The best shape of cluster for the Hubbard model with correlated hopping on the chain of linked squares at n = 1

Spin-½ electrons move on an infinite one-dimensional lattice with sites A, B, C and D in each cell. Each cell's bonds, with the far end's cell offset in brackets, are of two types:
  α (in squares): A–B, A–C, B–D, C–D, with t = 1, κ = 0.8
  β (links): D–A(1), with t = 0.5, κ = 0.4
Coordination numbers are 3 for A and D, and 2 for B and C.

  H = Σ_bonds [−t T_ij + κ(X_ij + X_ji)] + Σ_sites U d_i,

with T_ij = Σ_σ (c†_iσ c_jσ + h.c.), n_i = n_i↑ + n_i↓, d_i = n_i↑ n_i↓ and X_ij = Σ_σ (c†_iσ c_jσ + h.c.) n_i,−σ. Here U = 3. There is n = 1 electron per site, and e is the ground-state energy per site.

Which of these clusters of seven sites gives the highest lower bound on e? Sites are named by position, so B1 is site B of cell 1.
  (a) B0 D0 A1 B1 D1 A2 B2
  (b) A0 B0 D0 A1 B1 D1 A2
  (c) B0 C0 D0 A1 B1 D1 A2
  (d) B0 D0 A1 B1 C1 D1 A2
  (e) A0 B0 C0 D0 A1 B1 D1
  (f) A0 B0 C0 D0 A1 B1 C1

Bounds are rounded outwards (lower ones down, upper ones up). Gaps come from the printed numbers.

Averaging a ground state over the lattice's symmetries keeps its energy and gives equivalent terms equal means. The equivalent sites are A ~ D and B ~ C. So if a cluster operator h has the same total coefficient, for each type of term, as one cell of H − μ Σ n_i, then 4e − 4μ = ⟨h⟩, which is at least the lowest level λ of h over all sectors of particle number and Sᶻ. Each bound has its own best μ, and a cluster's means refer to a mixture of the lowest states of h with the right density. A cell has four α bonds and one β bond, so with the sites numbered as listed, equal weights are:
cluster | bonds | shape | weight of a bond (α, β) | of a site (A, B)
(a) | α 12 34 45 67, β 23 56 | path | 1, 1/2 | 1/2, 2/3
(b) | α 12 23 45 56, β 34 67 | path | 1, 1/2 | 2/5, 1
(c) | α 13 23 45 56, β 34 67 | tree | 1, 1/2 | 1/2, 2/3
(d) | α 12 34 35 46 56, β 23 67 | 4-ring, three dangling sites | 4/5, 1/2 | 1/2, 2/3
(e) | α 12 13 24 34 56 67, β 45 | 4-ring, three dangling sites | 2/3, 1 | 1/2, 2/3
(f) | α 12 13 24 34 56 57, β 45 | 4-ring, three dangling sites | 2/3, 1 | 2/3, 1/2

Upper bounds come from trial states. Uncorrelated sites, filled at random so as to minimize just the on-site terms, have energy 0. A Hartree–Fock state in a doubled cell (local spins up to 0.49, hardly any net spin) gives e ≤ −0.0280. A matrix-product state of bond dimension 16 gives e ≤ −0.0395. A gap is the distance from a lower bound to −0.0395, relative to the energy 0.0395 gained over the uncorrelated sites.

Each bound is at its best μ. N lists the particle numbers in one optimal mixture, with uncertified probabilities.
cluster | equal weights | optimized weights | gap | N | seconds
(a) | −0.1326 | −0.0918 | 132% | 6 (0.367), 7 (0.416), 8 (0.072), 9 (0.145) | 2
(b) | −0.1251 | −0.0886 | 124% | 6 (0.447), 7 (0.317), 8 (0.035), 9 (0.201) | 2
(c) | −0.1611 | −0.0840 | 113% | 5 (0.06), 6 (0.49), 7 (0.10), 8 (0.09), 9 (0.26) | 2
(d) | −0.1239 | −0.0577 | 46% | 6 (0.53), 7 (0.01), 8 (0.39), 9 (0.07) | 3
(e) | −0.0861 | −0.0582 | 47% | 6 (0.45), 7 (0.12), 8 (0.42), 9 (0.01) | 2
(f) | −0.0804 | −0.0568 | 44% | 6 (0.495), 7 (0.010), 8 (0.495) | 2

Cluster (f) is best either way. Here a cluster with more bonds always gives the better optimized bound. Reweighting helps (c) most, by 0.0771.

The weights of (a), at μ = 1.94, round to
  h = −0.43(T_12 + T_67)/2 − 3.57(T_34 + T_45)/2 − 0.5(T_23 + T_56)/2 + 0.38(X_21 + X_67)/2 + 2.82(X_34 + X_54)/2 + 0.35(X_12 + X_76)/2 + 2.85(X_43 + X_45)/2 + 0.39(X_23 + X_65)/2 + 0.41(X_32 + X_56)/2 + 0.94(d_2 + d_6)/2 + 5.06(d_3 + d_5)/2 + 0.57(d_1 + d_7)/2 + 5.43 d_4 − 0.6(n_2 + n_6)/2 − 3.28(n_3 + n_5)/2 − 0.33(n_1 + n_7)/2 − 3.55 n_4.
With 0, 1, 2, … electrons the lowest levels are about 0.00, −5.30, −7.08, −7.58, −8.02, −8.114, −8.125, −8.128, −8.131, −8.130, −8.092, −7.81, −7.49, −6.47, −3.52. The proved minimum gives e ≥ [−8.1306 + 1.94 × 4]/4 ≥ −0.0927. A separate certificate, not shown, has less rounded coefficients, and its own minimum over all particle numbers gives −0.0918.

For (f), at μ = 1.94, h is the sum over rows of the coefficient times the average of the operators.
operators | equal share | mean at equal shares (uncertified) | optimized coefficient, rounded
T_ij on α bonds, total −4:
  T_12, T_13 | 1/3 | 0.002 | −1.88
  T_24, T_34 | 1/3 | 0.04 | −1.75
  T_56, T_57 | 1/3 | 0.37 | −0.37
d_i on A and D, total 6:
  d_1 | 1/3 | 0.08 | 2.08
  d_4 | 1/3 | 0.13 | 2.86
  d_5 | 1/3 | 0.05 | 1.06
d_i on B and C, total 6:
  d_2, d_3 | 1/2 | 0.11 | 5.66
  d_6, d_7 | 1/2 | 0.02 | 0.34
X_ij on α bonds with i on A and D, total 3.2:
  X_12, X_13 | 1/3 | −0.20 | 1.42
  X_42, X_43 | 1/3 | −0.21 | 1.46
  X_56, X_57 | 1/3 | 0.14 | 0.32
X_ij on α bonds with i on B and C, total 3.2:
  X_21, X_31 | 1/3 | −0.20 | 1.44
  X_24, X_34 | 1/3 | −0.22 | 1.45
  X_65, X_75 | 1/3 | 0.15 | 0.31
X_ij on β bonds, total 0.8:
  X_45 | 1/2 | −0.05 | 0.41
  X_54 | 1/2 | −0.05 | 0.39
n_i on A and D, total −3.88:
  n_1 | 1/3 | 1.00 | −1.44
  n_4 | 1/3 | 1.00 | −1.79
  n_5 | 1/3 | 1.00 | −0.65
n_i on B and C, total −3.88:
  n_2, n_3 | 1/2 | 1.00 | −3.69
  n_6, n_7 | 1/2 | 1.00 | −0.19
The terms that leave no choice add −0.5 T_45.
The levels are about 0.00, −3.57, −6.12, −7.18, −7.86, −7.965, −7.991, −7.990, −7.987, −7.977, −7.90, −7.55, −6.97, −5.57, −3.52. The proved minimum gives e ≥ [−7.9911 + 1.94 × 4]/4 ≥ −0.0578. A separate certificate with less rounded coefficients gives −0.0568. Equal weights let ⟨X_65⟩ exceed ⟨X_24⟩ by 0.37, and the optimum brings both to about −0.07.

The gap 0.0173 of (f) splits among the terms of H by the difference of their uncertified means:
term | coefficient per site | mean in the bound | in the best trial state | part of the gap
T_ij on α bonds | −1 | 0.14266 | 0.37154 | −0.2289
T_ij on β bonds | −0.125 | 0.19751 | 0.06877 | 0.0161
d_i on A and D | 1.5 | 0.08800 | 0.01248 | −0.1133
d_i on B and C | 1.5 | 0.06774 | 0.01265 | −0.0826
X_ij on α bonds with i on A and D | 0.8 | −0.06930 | 0.18386 | 0.2025
X_ij on α bonds with i on B and C | 0.8 | −0.07076 | 0.18723 | 0.2064
X_ij on β bonds | 0.2 | −0.05479 | 0.03001 | 0.0170
These approximate parts add up to 0.0172.

Two shapes can share H, each adding its own λ. Pairing (f) with (a), (b), (c), (d) or (e) gains nothing at this precision.

Result: −0.0568 ≤ e ≤ −0.0395, a gap of 44%. The lower bound comes from the separate certificate for cluster (f). The best mean-field energy found, −0.0280, is too high by 0.0115 to 0.0288.

With U and κ tripled, the optimized bounds become (a) −0.8237, (b) −0.8136, (c) −0.7522, (d) −0.5717, (e) −0.5835 and (f) −0.5823, so now (d) is best.